Bazley's bounds for two particles in a two-dimensional trap, with softened dipolar repulsion

Two particles in ℝ² have H = ½(p₁² + p₂² + r₁² + r₂²) + V in oscillator units, with V = 30/(8 + r³) at distance r. E is the lowest level with relative angular momentum 5 (as for polarized fermions) and an unexcited centre of mass.

Bounds are rounded outwards (lower ones down, upper ones up). Gaps come from the printed numbers.

Write the state as f(r) times the free r⁵ exp(−r²/4). On f, H = 7 + K + V, and means ⟨…⟩ have the weight r¹¹ exp(−r²/2). Here Krᵏ = k rᵏ − k(k + 10) rᵏ⁻², so Kr² = −24 + 2r² and Kr⁴ = −56r² + 4r⁴. ⟨Krᵏ⟩ = 0 and ⟨r⟩ = μ = (693/256)√(π/2) ≈ 3.392761 give ⟨r²⟩ = 12, ⟨r³⟩ = 13μ, ⟨r⁴⟩ = 168, ⟨r⁵⟩ = 195μ, ⟨r⁶⟩ = 2688, ⟨r⁷⟩ = 3315μ, ⟨r⁸⟩ = 48384, ⟨r⁹⟩ = 62985μ and ⟨r¹¹⟩ = 1322685μ.

K has eigenfunctions f₀ = 1, f₁ = 1 − (1/12)r² and f₂ = 1 − (1/6)r² + (1/168)r⁴, at 0, 2 and 4, and ⟨f₁²⟩ = ⟨1 − (1/6)r² + (1/144)r⁴⟩ = 1 − 2 + 7/6 = 1/6 and ⟨f₂²⟩ = ⟨1 − (1/3)r² + (5/126)r⁴ − (1/504)r⁶ + (1/28224)r⁸⟩ = 1 − 4 + 20/3 − 16/3 + 12/7 = 1/21. If P projects on the first n, Schwarz's inequality gives Bazley's V ≥ P(PV⁻¹P)⁻¹P. K plus this smaller operator is an n × n matrix with all other levels untouched, so its levels are lower bounds. V⁻¹ = (8 + r³)/30 needs
⟨f₀|8 + r³|f₀⟩ = ⟨8 + r³⟩ = 8 + 13μ
⟨f₀|8 + r³|f₁⟩ = ⟨8 − (2/3)r² + r³ − (1/12)r⁵⟩ = 8 − 8 + 13μ − (65/4)μ = −(13/4)μ
⟨f₁|8 + r³|f₁⟩ = ⟨8 − (4/3)r² + r³ + (1/18)r⁴ − (1/6)r⁵ + (1/144)r⁷⟩ = 4/3 + (169/48)μ
⟨f₀|8 + r³|f₂⟩ = ⟨8 − (4/3)r² + r³ + (1/21)r⁴ − (1/6)r⁵ + (1/168)r⁷⟩ = (13/56)μ
⟨f₁|8 + r³|f₂⟩ = ⟨8 − 2r² + r³ + (10/63)r⁴ − (1/4)r⁵ − (1/252)r⁶ + (5/252)r⁷ − (1/2016)r⁹⟩ = −(39/32)μ
⟨f₂|8 + r³|f₂⟩ = ⟨8 − (8/3)r² + r³ + (20/63)r⁴ − (1/3)r⁵ − (1/63)r⁶ + (5/126)r⁷ + (1/3528)r⁸ − (1/504)r⁹ + (1/28224)r¹¹⟩ = 8/21 + (1937/1344)μ.
Normalized, V⁻¹ ≈ [[1.737, −0.9003, 0.1203], [−0.9003, 2.656, −1.547], [0.1203, −1.547, 3.689]], which is inverted before rounding.
n = 1 gives the level 30/(8 + 13μ) ≈ 0.576 < 2, so E − 7 ≥ 0.575.
For n = 2, inverting and adding K gives [[0.6985, 0.2368], [0.2368, 2.4568]], with lowest eigenvalue 1.57765 − √(0.87915² + 0.2368²) ≈ 0.667 < 4, so E − 7 ≥ 0.667.
For n = 3, inverting and adding K gives [[0.728, 0.308, 0.106], [0.308, 2.629, 0.254], [0.106, 0.254, 4.374]], with lowest eigenvalue 0.678 < 6, so E − 7 ≥ 0.678.

Rayleigh–Ritz in the same functions gives upper bounds. Here are the bounds on E − 7, with gaps relative to V's shift of this level, about 0.680.
n | lower | upper | gap
1 | 0.575 | 0.740 | 24%
2 | 0.667 | 0.683 | 2.4%
4 | 0.68005 | 0.68041 | 0.053%
8 | 0.6803846 | 0.6803860 | 0.00021%
16 | 0.680385771 | 0.680385816 | 6.6×10⁻⁶%
32 | 0.68038581427 | 0.68038581428 | 1.5×10⁻⁹%
Altogether 7.68038581427 ≤ E ≤ 7.68038581428.